Anticommutation bounds for the XY model in a field on a square trapezohedron

With Pauli matrices X, Y, Z on 10 sites, H is the sum of
4XᵢXⱼ − YᵢYⱼ on i–j = 1–2, 1–8, 1–9, 2–3, 2–10, 3–4, 3–9, 4–5, 4–10, 5–6, 5–9, 6–7, 6–10, 7–8, 7–9, 8–10
−Zᵢ on every site
Bound its lowest eigenvalue E₀.

Bounds, including those on the stars' eigenvalues, are rounded outwards (lower ones down, upper ones up). Percentages come from the printed bounds.

The 42 terms alone give E₀ ≥ −16×4 − 26×1 = −90. If strings P anticommute in pairs, (Σ cP)² = Σ c². Split H into such groups, and add up their minima:
  4X₁X₂ − Y₂Y₁₀ − Z₂ ≥ −√18
  −Y₁Y₂ + 4X₁X₉ − Z₁ ≥ −√18
  4X₁X₈ − Y₈Y₁₀ − Z₈ ≥ −√18
  −Y₁Y₈ + 4X₇X₈ ≥ −√17
  −Y₁Y₉ + 4X₃X₉ − Z₉ ≥ −√18
  4X₂X₃ − Y₃Y₉ − Z₃ ≥ −√18
  −Y₂Y₃ + 4X₃X₄ ≥ −√17
  4X₂X₁₀ − Y₆Y₁₀ − Z₁₀ ≥ −√18
  −Y₃Y₄ + 4X₄X₅ ≥ −√17
  −Y₄Y₅ + 4X₄X₁₀ − Z₄ ≥ −√18
  −Y₄Y₁₀ + 4X₈X₁₀ ≥ −√17
  4X₅X₆ − Y₅Y₉ − Z₅ ≥ −√18
  −Y₅Y₆ + 4X₆X₁₀ − Z₆ ≥ −√18
  4X₅X₉ − Y₇Y₉ ≥ −√17
  4X₆X₇ − Y₇Y₈ ≥ −√17
  −Y₆Y₇ + 4X₇X₉ − Z₇ ≥ −√18
So E₀ ≥ −10×√18 − 6×√17 ≥ −67.166.

Halving some terms between two groups does better:
  4X₁X₂ − Y₂Y₁₀ − Z₂ ≥ −√18
  −Y₁Y₂ + 4X₁X₉ − 0.5Z₁ ≥ −√17.25
  4X₁X₈ − Y₁Y₉ − 0.5Z₁ ≥ −√17.25
  −Y₁Y₈ + 4X₇X₈ − 0.5Z₈ ≥ −√17.25
  4X₂X₃ − Y₃Y₄ − 0.5Z₃ ≥ −√17.25
  −Y₂Y₃ + 4X₃X₉ − 0.5Z₃ ≥ −√17.25
  4X₂X₁₀ − Y₆Y₁₀ − 0.5Z₁₀ ≥ −√17.25
  4X₃X₄ − Y₄Y₁₀ − Z₄ ≥ −√18
  −Y₃Y₉ + 4X₅X₉ − Z₉ ≥ −√18
  4X₄X₅ − Y₅Y₉ − 0.5Z₅ ≥ −√17.25
  −Y₄Y₅ + 4X₅X₆ − 0.5Z₅ ≥ −√17.25
  4X₄X₁₀ − Y₈Y₁₀ − 0.5Z₁₀ ≥ −√17.25
  −Y₅Y₆ + 4X₆X₁₀ − Z₆ ≥ −√18
  4X₆X₇ − Y₇Y₉ − 0.5Z₇ ≥ −√17.25
  −Y₆Y₇ + 4X₇X₉ − 0.5Z₇ ≥ −√17.25
  −Y₇Y₈ + 4X₈X₁₀ − 0.5Z₈ ≥ −√17.25
So E₀ ≥ −4×√18 − 12×√17.25 ≥ −66.811.

Or split H into stars, each with the field on a site and half of each of its bonds. Their lowest eigenvalues are at least −6.187 for {1…8} and −8.146 for {9,10}, so E₀ ≥ −65.788.

From above, take a stabilizer state with X₁X₂ = X₁X₈ = X₁X₉ = X₂X₃ = X₂X₁₀ = X₃X₄ = X₄X₅ = X₅X₆ = X₆X₇ = −1. Then X₃X₉ = X₁X₂·X₁X₉·X₂X₃ = −1, X₄X₁₀ = X₂X₃·X₂X₁₀·X₃X₄ = −1, X₅X₉ = X₁X₂·X₁X₉·X₂X₃·X₃X₄·X₄X₅ = −1, X₆X₁₀ = X₂X₃·X₂X₁₀·X₃X₄·X₄X₅·X₅X₆ = −1, X₇X₈ = X₁X₂·X₁X₈·X₂X₃·X₃X₄·X₄X₅·X₅X₆·X₆X₇ = −1, X₇X₉ = X₁X₂·X₁X₉·X₂X₃·X₃X₄·X₄X₅·X₅X₆·X₆X₇ = −1 and X₈X₁₀ = X₁X₂·X₁X₈·X₂X₁₀ = −1. The other 26 terms average 0, as each anticommutes with one of these (Y₁Y₂ with X₁X₈, Y₁Y₈ with X₁X₂, Y₁Y₉ with X₁X₂, Y₂Y₃ with X₁X₂, Y₂Y₁₀ with X₁X₂, Y₃Y₄ with X₂X₃, Y₃Y₉ with X₁X₉, Y₄Y₅ with X₃X₄, …). So E₀ ≤ −16×4 = −64.

Diagonalization certifies −64.87566 ≤ E₀ ≤ −64.87565. Relative to that upper bound, the groups are 3.0% off, the stars 1.4% and the stabilizer state 1.3%. A moment bound minimizes ⟨H⟩ requiring only ⟨O†O⟩ ≥ 0, for O in the span of 1 and:
  the 30 single Paulis (23 moments after symmetry): E₀ ≥ −80.001, 23% off
  the 42 terms, knowing only which anticommute (Lovász): E₀ ≥ −66.724, 2.8% off
  the terms, with their true products (64 moments): E₀ ≥ −66.551, 2.6% off
  + all strings on a site or bond (202 moments, 0.3 s): E₀ ≥ −65.023, 0.23% off
  + products of touching terms (449 moments, 2 s): E₀ ≥ −64.8809, 0.0081% off
  + products of any two terms (1985 moments, 320 s): E₀ ≥ −64.8757, <0.001% off

Uncertified means of each type of term:
term | Lovász | last relaxation | a ground state
XX | −0.959 | −0.986 | −0.986
YY | 0.240 | 0.059 | 0.059
Z | 0.150 | 0.084 | 0.084